An electron and a positron around a nucleus of mass 1 in two dimensions: for which nuclear charges is there provably no bound state?

Particle 1, of charge 1 and mass 1, and an electron, particle 2, move in a plane around a nucleus of mass 1, particle 3, whose charge Z > 0 need not be whole. Masses are in units of the electron's. The distances of 1 and 2 from the nucleus are a and b, and from each other u. ∇ acts on the coordinates of all three, and the centre of mass is at rest. E is the bottom of the spectrum. In units of 1/Z bohr and Z² hartree, with λ = 1/Z,
  H = −∇²/2 + V, with V = 1/a − 1/b − λ/u.
With electron 2 in its lowest orbital and particle 1 far away, the energy is E₀ = −1, so E ≤ E₀. The electron can also leave with particle 1, with energy −λ², which is below E₀ once λ > 1.000. The task is to prove that E = E₀, so that nothing lies below this threshold, for as large a λ as possible, and without a basis set. A bisection with variational calculations finds E < E₀ down to λ = 0.89 (computed), so no proof can reach that.

The configurations are |a − b| ≤ u ≤ a + b. The cosines of the triangle's angles at 1, 2 and 3 are c₁ = (a² + u² − b²)/(2au), c₂ = (b² + u² − a²)/(2bu) and c = (a² + b² − u²)/(2ab). It is enough to use functions of a, b and u. With Δ = ∇²,
  |∇a|² = 2, |∇b|² = 2, |∇u|² = 2, ∇a·∇b = c, ∇a·∇u = c₁, ∇b·∇u = c₂, Δa = 2/a, Δb = 2/b, Δu = 2/u.

The local energy of φ = exp(−S₀ − S) is
  W = Hφ/φ = V + Δ(S₀ + S)/2 − |∇(S₀ + S)|²/2.
For any state ψ, integration by parts gives ⟨ψ|H − W|ψ⟩ = ∫|∇ψ − ψ∇φ/φ|²/2 ≥ 0, so E ≥ inf W (Barta's inequality), and φ need not be normalizable. Here S must be finite inside the region. It may have cusps, but no kink across a surface, which would add a delta function to W. There is nothing to spare far away, so as a → ∞, φ must decay in b exactly as the orbital does, as exp(−b). So fix S₀ = b, and allow only terms in S that do not disturb it. Write
  u(W − E₀) = M − λ,
where M does not depend on λ. Then E = E₀ whenever λ ≤ inf M. M is concave in the coefficients of S, so optimizing them is a convex problem with one constraint for each configuration, and only a few constraints are active. Adding a multiple of f to S changes M at the rate u(Δf/2 − ∇(S₀ + S)·∇f). It can raise the best bound by at most its coefficient times the sum of these rates, weighted by the active constraints' Lagrange multipliers. Limits are for ε → 0⁺. Where M diverges, the constraint is that its leading coefficient is not negative, and the rates are those of that coefficient. The rates use the printed coefficients. Multipliers and optimized values are only computed. The multipliers add up to 1, apart from those where M diverges, and negligible ones are left out. “Proved” means that M ≥ the bound, with its denominators cleared, was verified rigorously for all configurations by Bernstein subdivision. Proved bounds on M are rounded down, and the final limit on Z is rounded to the safe side.

Start with S = α ln(1 + a) + β ln(1 + u), for which
  M = u/a + αu/(a(1 + a)) − αuc/(1 + a) − αβuc₁/((1 + a)(1 + u)) − (α² + α)u/(1 + a)² + β/(1 + u) − βuc₂/(1 + u) − (β² + β)u/(1 + u)².
With β = 0 and α = −0.4, M ≥ 0 is proved, which covers no λ yet.
At the optimum, the active constraints are:
  (1) a = 1/ε, b = 1/ε + 1, u = 1 (both far away, in line on the same side of 3): M → −β²/4 − β/4, multiplier 0.8
  (2) a = 1 + ε, b = 1, u = ε (particles 1 and 2 together): M → β, multiplier 0.2
Constraint (1) lies on a = 1/ε, b = 1/ε + ℓ, u = ℓ for some ℓ, where
  M → β/(1 + ℓ) − βℓ/(1 + ℓ) − (β² + β)ℓ/(1 + ℓ)².

Each new term comes from a scan of simple ones, whose constants, like that in the starting S, are sized from a computed bound state of a related system. Every candidate in turn is added, with all the coefficients roughly optimized, and one is picked by how much it narrows the gap to λ = 0.89, with a penalty for a long Δf. The other candidates shown are sampled afterwards, favouring those that gain, but leaving out any that beat it or nearly tie. Pairs of the candidates shown are tried too, though some may be skipped. A pair is kept only if it looks clearly better than those tried that include the term picked and have no tiny coefficient. The search also tries dropping a term that it added earlier, or changing any constant in it. These tries are reported only when they are adopted.

Round 1. About 80 candidates are tried for a term γf, including these:
  f = b²/(10 + a + b), Δf = 8/(10 + a + b) − 2b²/(a(10 + a + b)²) − 2b(5 + 2c)/(10 + a + b)² + 4b²(2 + c)/(10 + a + b)³. It makes εM → −7γ/2 − 13γ²/8 at a = 1/ε, b = 1/ε, u = 2/ε, so γ ≤ 0.
  f = b²/(a + b + u), Δf = 8/(a + b + u) − 2b²/(a(a + b + u)²) − 2b²/(u(a + b + u)²) − 2b(5 + 2c + 2c₂)/(a + b + u)² + 4b²(3 + c + c₁ + c₂)/(a + b + u)³. It makes εM → −7γ/4 − 13γ²/32 at a = 1/ε, b = 1/ε, u = 2/ε, so γ ≤ 0.
  f = ln(2 + (a − b)²), Δf = 4(a − b)/(a(2 + (a − b)²)) − 4(a − b)/(b(2 + (a − b)²)) + 4(2 − c)/(2 + (a − b)²) + 8(a − b)²(c − 2)/(2 + (a − b)²)². It makes εM → −2γ/3 at a = 1 + ε, b = ε, u = 1, and εM → 6γ at a = 1/ε, b = 1/ε, u = 2/ε, so γ = 0.
  f = b³/(10 + a + b)², Δf = 18b/(10 + a + b)² − 4b³/(a(10 + a + b)³) − 4b²(7 + 3c)/(10 + a + b)³ + 12b³(2 + c)/(10 + a + b)⁴. It makes εM → −5γ/2 − 7γ²/8 at a = 1/ε, b = 1/ε, u = 2/ε, so γ ≤ 0.
  f = ln(5 + (a − b)²), Δf = 4(a − b)/(a(5 + (a − b)²)) − 4(a − b)/(b(5 + (a − b)²)) + 4(2 − c)/(5 + (a − b)²) + 8(a − b)²(c − 2)/(5 + (a − b)²)². It makes εM → −γ/3 at a = 1 + ε, b = ε, u = 1, and εM → 12γ/5 at a = 1/ε, b = 1/ε, u = 2/ε, so γ = 0.
The rates are left out, because not all their weighted sums are reliable.
With all the coefficients optimized again:
  f | best γ | bound
  b²/(10 + a + b) | −0.21 | 0.15
  b²/(a + b + u) | −0.35 | 0.28
  b³/(10 + a + b)² | no gain (meaning under about 1% of what is left to gain)
Keep b²/(a + b + u), so that S = α ln(1 + a) + β ln(1 + u) + γb²/(a + b + u).
With γ = −0.35, β = 0.3 and α = 0.3, M ≥ 0.27 is proved, which covers λ ≤ 0.27.
At the optimum, the active constraints are:
  (1) a = 1/ε, b = 1/ε + 0.47, u = 0.47 (both far away, in line on the same side of 3): M → −4700β²/21609 − 47βγ/294 − 0.1175γ² + 3091β/21609 − 0.72γ, multiplier 0.74
  (2) a = 6 + 0.7ε, b = 1.7ε, u = 6 + ε (particle 2 at 3, 100° apart as seen from 3): M → −6α²/49 − 6αβ/49 − 6β²/49 + 143α/833 − 109β/833 + 2γ + 1, multiplier 0.24
  (3) a = 5 + ε, b = ε, u = 5 (particle 2 at 3, in line on the same side of 3): M → −5α²/36 − 5αβ/36 − 5β²/36 − 29α/36 + 31β/36 + 2γ + 1, multiplier 0.02
Constraint (2) lies on a = 0.7ε + ℓ, b = 1.7ε, u = ε + ℓ for some ℓ, where
  M → 2γ + 1 + (α + β)/(1 + ℓ) + 3(α − β)ℓ/(17(1 + ℓ)) − (3β² + 4α + 4β)ℓ/(4(1 + ℓ)²) − ℓ(α/(1 + ℓ) + 0.5β/(1 + ℓ))².

Round 2. About 80 candidates are tried for a term δf, including these:
  f = b³/(1 + a + b)², Δf = 18b/(1 + a + b)² − 4b³/(a(1 + a + b)³) − 4b²(7 + 3c)/(1 + a + b)³ + 12b³(2 + c)/(1 + a + b)⁴.
  f = b²/(1 + a + b), Δf = 8/(1 + a + b) − 2b²/(a(1 + a + b)²) − 2b(5 + 2c)/(1 + a + b)² + 4b²(2 + c)/(1 + a + b)³.
  f = ln(3 + a + b), Δf = 2/(a(3 + a + b)) + 2/(b(3 + a + b)) − 2(2 + c)/(3 + a + b)². It makes εM → δ/4 at a = 1 + ε, b = ε, u = 1, so δ ≥ 0.
  f = a²b²/(a + b)³, Δf = 2(3a⁴ − 3a³b + a²u² − 3ab³ − 4abu² + 3b⁴ + b²u²)/(a + b)⁵.
  f = b/(3 + a + b), Δf = 2/(b(3 + a + b)) − 2(3 + c)/(3 + a + b)² − 2b/(a(3 + a + b)²) + 4b(2 + c)/(3 + a + b)³. It makes εM → δ/4 at a = 1 + ε, b = ε, u = 1, so δ ≥ 0.
With all the coefficients optimized again:
  f | rates at (1), (2), (3) | weighted sum | best δ | bound
  b³/(1 + a + b)² | −0.36, 0, 0 | −0.27 | −0.30 | 0.36
  b²/(1 + a + b) | −0.58, 3.4, 3.3 | 0.45 | 0.18 | 0.32
  ln(3 + a + b) | 0, +∞, +∞ | +∞ | 0.36 | 0.42
  a²b²/(a + b)³ | −0.073, 4, 4 | 0.99 | 0.32 | 0.45
  b/(3 + a + b) | 0, +∞, +∞ | +∞ | 0.35 | 0.41
Keep a²b²/(a + b)³, so that S = α ln(1 + a) + β ln(1 + u) + γb²/(a + b + u) + δa²b²/(a + b)³.
With δ = 0.3, γ = −0.63, β = 0.43 and α = 0.1, M ≥ 0.43 is proved, which covers λ ≤ 0.43.
At the optimum, the active constraints are:
  (1) a = 1/ε, b = 1/ε + 0.44, u = 0.44 (both far away, in line on the same side of 3): M → −275β²/1296 − 11βγ/72 − 11γ²/100 − 33γδ/800 − 33δ²/6400 + 229β/1296 − 69γ/100 − 33δ/400, multiplier 0.61
  (2) a = 1.12, b = 0.27, u = 1.13 (85° apart as seen from 3): multiplier 0.39
  (3) a = 1/ε² + 1/ε, b = 1/ε, u = 1/ε² (both far away, in line on the same side of 3): εM → −2γ − 4δ, multiplier 0.032

Round 3. About 80 candidates are tried for a term ηf, including these:
  f = ln(0.5 + u), Δf = 4/(u(1 + 2u)²).
  f = (a − b)²/((1 + a + b)(1 + u)). It makes εM → −5η/8 at a = 1 + ε, b = ε, u = 1, so on its own it needs η ≤ 0.
  f = b²/(2 + a + b + u), Δf = 8/(2 + a + b + u) − 2b²/(a(2 + a + b + u)²) − 2b²/(u(2 + a + b + u)²) − 2b(5 + 2c + 2c₂)/(2 + a + b + u)² + 4b²(3 + c + c₁ + c₂)/(2 + a + b + u)³.
  f = b³/(10 + a + b)².
  f = ab(a² + b² − u²)/(a + b)³, Δf = 2(2a⁶ − 5a⁵b + 2a⁴b² − a⁴u² − 6a³b³ + a³bu² + 2a²b⁴ + 4a²b²u² − a²u⁴ − 5ab⁵ + ab³u² + 4abu⁴ + 2b⁶ − b⁴u² − b²u⁴)/(ab(a + b)⁵).
  f = ln(3 + a + b). It makes εM → η/4 at a = 1 + ε, b = ε, u = 1, so on its own it needs η ≥ 0.
With all the coefficients optimized again:
  f | rates at (1), (2), (3) | weighted sum | best η | bound
  ln(0.5 + u) | −0.034, −0.24, 0 | −0.11 | −0.25 | 0.48
  (a − b)²/((1 + a + b)(1 + u)) | 0, 0.26, 0 | 0.10 | no gain
  b²/(2 + a + b + u) | −0.63, 0.68, −2 | −0.18 | −0.75 | 0.53
  b³/(10 + a + b)² | −0.33, 0.017, 0 | −0.19 | −0.40 | 0.50
  ab(a² + b² − u²)/(a + b)³ | −0.12, 0.22, −8 | −0.24 | no gain
  ln(3 + a + b) | 0, 0.48, 0 | 0.19 | 0.32 | 0.48
Some of their pairs, including the one that looked best, as ηf + ζg:
  f | g | best η, ζ | bound
  ln(0.5 + u) | b²/(2 + a + b + u) | −0.022, −0.73 | 0.53
  ln(0.5 + u) | ln(3 + a + b) | −0.21, 0.20 | 0.49
  (a − b)²/((1 + a + b)(1 + u)) | ln(3 + a + b) | 0.36, 1.1 | 0.60
  b²/(2 + a + b + u) | b³/(10 + a + b)² | −0.54, −0.38 | 0.53
Keep (a − b)²/((1 + a + b)(1 + u)) and ln(3 + a + b), so that S = α ln(1 + a) + β ln(1 + u) + γb²/(a + b + u) + δa²b²/(a + b)³ + η(a − b)²/((1 + a + b)(1 + u)) + ζ ln(3 + a + b).
With ζ = 1.1, η = 0.34, δ = 0.4, γ = −0.86, β = 0.6 and α = −0.9, M ≥ 0.59 is proved, which covers λ ≤ 0.59.
At the optimum, the active constraints are:
  (1) a = 10, b = 10.47, u = 0.47 (in line on the same side of 3): multiplier 0.49
  (2) a = 1.65, b = 0.45, u = 1.2 (in line on the same side of 3): multiplier 0.25
  (3) a = 2.05, b = 0.7, u = 2.75 (in line on opposite sides of 3): multiplier 0.19
  (4) a = 72.86, b = 0.56, u = 72.3 (in line on the same side of 3): multiplier 0.07
  (5) a = 6 + ε, b = ε, u = 6 (particle 2 at 3, in line on the same side of 3): εM → 2ζ/3 − 720η/343, multiplier 0.13

Round 4. About 60 candidates are tried for a term κf, including these:
  f = b³/(10 + a + b)².
  f = u/(3 + a + b)², Δf = 2/(u(3 + a + b)²) − 4(c₁ + c₂)/(3 + a + b)³ − 4u/(a(3 + a + b)³) − 4u/(b(3 + a + b)³) + 12u(2 + c)/(3 + a + b)⁴.
  f = (a − b)²/(2 + u)², Δf = 4(a − b)/(a(2 + u)²) − 4(a − b)/(b(2 + u)²) + 4(2 − c)/(2 + u)² − 4(a − b)²/(u(2 + u)³) + 8(a − b)(c₂ − c₁)/(2 + u)³ + 12(a − b)²/(2 + u)⁴.
  f = ab(a² + b² − u²)/(a + b)³.
With all the coefficients optimized again:
  f | rates at (1), (2), (3), (4), (5) | weighted sum | best κ | bound
  b³/(10 + a + b)² | −0.19, 0.023, 0.049, 0.032, 0 | −0.076 | −0.35 | 0.618
  u/(3 + a + b)² | 0.00062, 0.094, −0.14, 0.044, −0.099 | −0.013 | no gain
  (a − b)²/(2 + u)² | −0.063, −0.49, 1.6, −3.3, −1.1 | −0.22 | −0.21 | 0.639
  ab(a² + b² − u²)/(a + b)³ | −0.11, −0.28, 2.9, 1.3, 0 | 0.52 | 0.062 | 0.625
Keep (a − b)²/(2 + u)², so that S = α ln(1 + a) + β ln(1 + u) + γb²/(a + b + u) + δa²b²/(a + b)³ + η(a − b)²/((1 + a + b)(1 + u)) + ζ ln(3 + a + b) + κ(a − b)²/(2 + u)².
With κ = −0.2, ζ = 1.5, η = 0.57, δ = 0.3, γ = −0.93, β = 0.7 and α = −1.15, M ≥ 0.63 is proved, which covers λ ≤ 0.63.
The search went further, but those steps are left out, as each gained little or was not proved.

In all, S = −1.15 ln(1 + a) + 0.7 ln(1 + u) − 0.93b²/(a + b + u) + 0.3a²b²/(a + b)³ + 0.57(a − b)²/((1 + a + b)(1 + u)) + 1.5 ln(3 + a + b) − 0.2(a − b)²/(2 + u)²
proves that no such state lies below the threshold if Z ≥ 1.59.